Model of an ion on sidebands of two modes: lowest level of a sector

A doublet (σz = ±1, σ₊ = σ₋† = |↑⟩⟨↓|) couples to untruncated oscillators a and b. In units of a's quantum,
H = a†a + b†b + 0.25σz + 0.6(a²σ₊ + a†²σ₋) + 1.5(b†σ₊ + bσ₋).
Enclose the lowest energy E among the states that H connects to |0,0,↓⟩ (no quanta in a, none in b).

Bounds are rounded outwards (lower ones down, upper ones up). Gaps, misses and percentage errors come from the printed numbers.

a²σ₊ annihilates |0,0,↓⟩, and b†σ₊ and a†²σ₋ alternately generate |0,0,↓⟩, |0,1,↑⟩, |2,1,↓⟩, |2,2,↑⟩, |4,2,↓⟩, …. In this chain d(n) = ⟨n|H|n⟩ and β(n) = ⟨n−1|H|n⟩², counting sites from 0.
|2j,j,↓⟩: d(2j) = 2j + j − 0.25 = 3j − 0.25, β(2j) = 0.36(2j)(2j−1).
|2j,j+1,↑⟩: d(2j+1) = 2j + (j+1) + 0.25 = 3j + 1.25, β(2j+1) = 2.25(j+1).
Thus d = −0.25, 1.25, 2.75, 4.25, 5.75, 7.25, 8.75, 10.25, … and β = 0, 2.25, 0.72, 4.5, 4.32, 6.75, 10.8, 9, ….

For any weight q > 0, a link can lower the energy by at most qψ(n)² + (β/q)ψ(n−1)², by a completed square. So H ≥ diag R, with R(n) = d(n) − q(n) − β(n+1)/q(n+1) and q(0) = 0. The weights q(2j) = 2j and q(2j+1) = 2(j+1) give
R(2j) = 3j − 0.25 − 2j − 1.125 = j − 1.375,
R(2j+1) = 3j + 1.25 − 2(j+1) − 0.36(2j+1) = 0.28j − 1.11.
So R = −1.375, −1.11, −0.375, −0.83, 0.625, … and E ≥ R(0) = −1.375.

Now keep sites 0 to 5 exact. For the tail, q(2j) = 1.25(2j) and q(2j+1) = 1.25(j+1) give
R(2j) = 3j − 0.25 − 1.25(2j) − 1.8 = 0.5j − 2.05,
R(2j+1) = 3j + 1.25 − 1.25(j+1) − 0.288(2j+1) = 1.174j − 0.288.
Beyond site 5, R(n) ≥ R(6) = −0.55 ≥ x = −1.247, so there the pivots of H − x, eliminated inwards by p(n) = d(n) − x − β(n+1)/p(n+1), are at least q(n). From q(6) = 7.5, rounding down:
p(5): 8.497 − 10.8/7.5 → 7.057
p(4): 6.997 − 6.75/7.057 → 6.04
p(3): 5.497 − 4.32/6.04 → 4.781
p(2): 3.997 − 4.5/4.781 → 3.055
p(1): 2.497 − 0.72/3.055 → 2.261
p(0): 0.997 − 2.25/2.261 → 0.001
All are positive, so E ≥ −1.247. The state ψ = (50, −33, 9, −4, 1) has Σψ² = 3687 and Σdψ² = −625 + 1361.25 + 222.75 + 68 + 5.75 = 1032.75, and the links subtract 2(1650√2.25 + 297√0.72 + 36√4.5 + 4√4.32) ≥ 5623.3, so ⟨H⟩ ≤ (1032.75 − 5623.3)/3687 ≤ −1.245.

The coupling lowers the level by S = d(0) − E ≈ 0.996. Each row is a separate certificate, whose pivots keep more digits than the worked ones.
last site kept | lower (pivots) | upper (chain cut there) | gap/S | time
1 | −1.55 (tail) | −1.17 | 0.38 | 3 ms
2 | −1.274 | −1.229 | 0.045 | 3 ms
4 | −1.24617 | −1.24519 | 9.8e-4 | 4 ms
5 | −1.245625 | −1.245540 | 8.5e-5 | 3 ms
7 | −1.2456075 | −1.2456060 | 1.5e-6 | 4 ms
9 | −1.245607172 | −1.245607152 | 2.0e-8 | 5 ms
(tail): set by the least R further out.

The bound −1.375 misses by 13% of S, of which 81% is ⟨R⟩ − R(0) and 19% the dropped squares. Uncertified, ⟨a†a⟩ ≈ 0.0573, ⟨b†b⟩ ≈ 0.330 and ⟨σz⟩ ≈ −0.396.

Second-order perturbation theory about site 0 gives −0.25 − 2.25/1.5 ≈ −1.750, which is too low by 51% of S. Fourth order adds (2.25/1.5²)(2.25/1.5 − 0.72/3) ≈ 1.260, and the sum, −0.490, is too high by 76% of S.

With the couplings scaled by λ, new round weights, and the miss and S taken from each row's upper bound:
λ | bound from the least R | E | its miss/S
0.25 | −0.34375 | [−0.33932, −0.33931] | 5.0%
0.5 | −0.6250 | [−0.5695, −0.5694] | 17%
1.5 | −3.63 | [−2.10, −2.09] | 84%
2 | −9.25 | [−4.21, −4.20] | 128%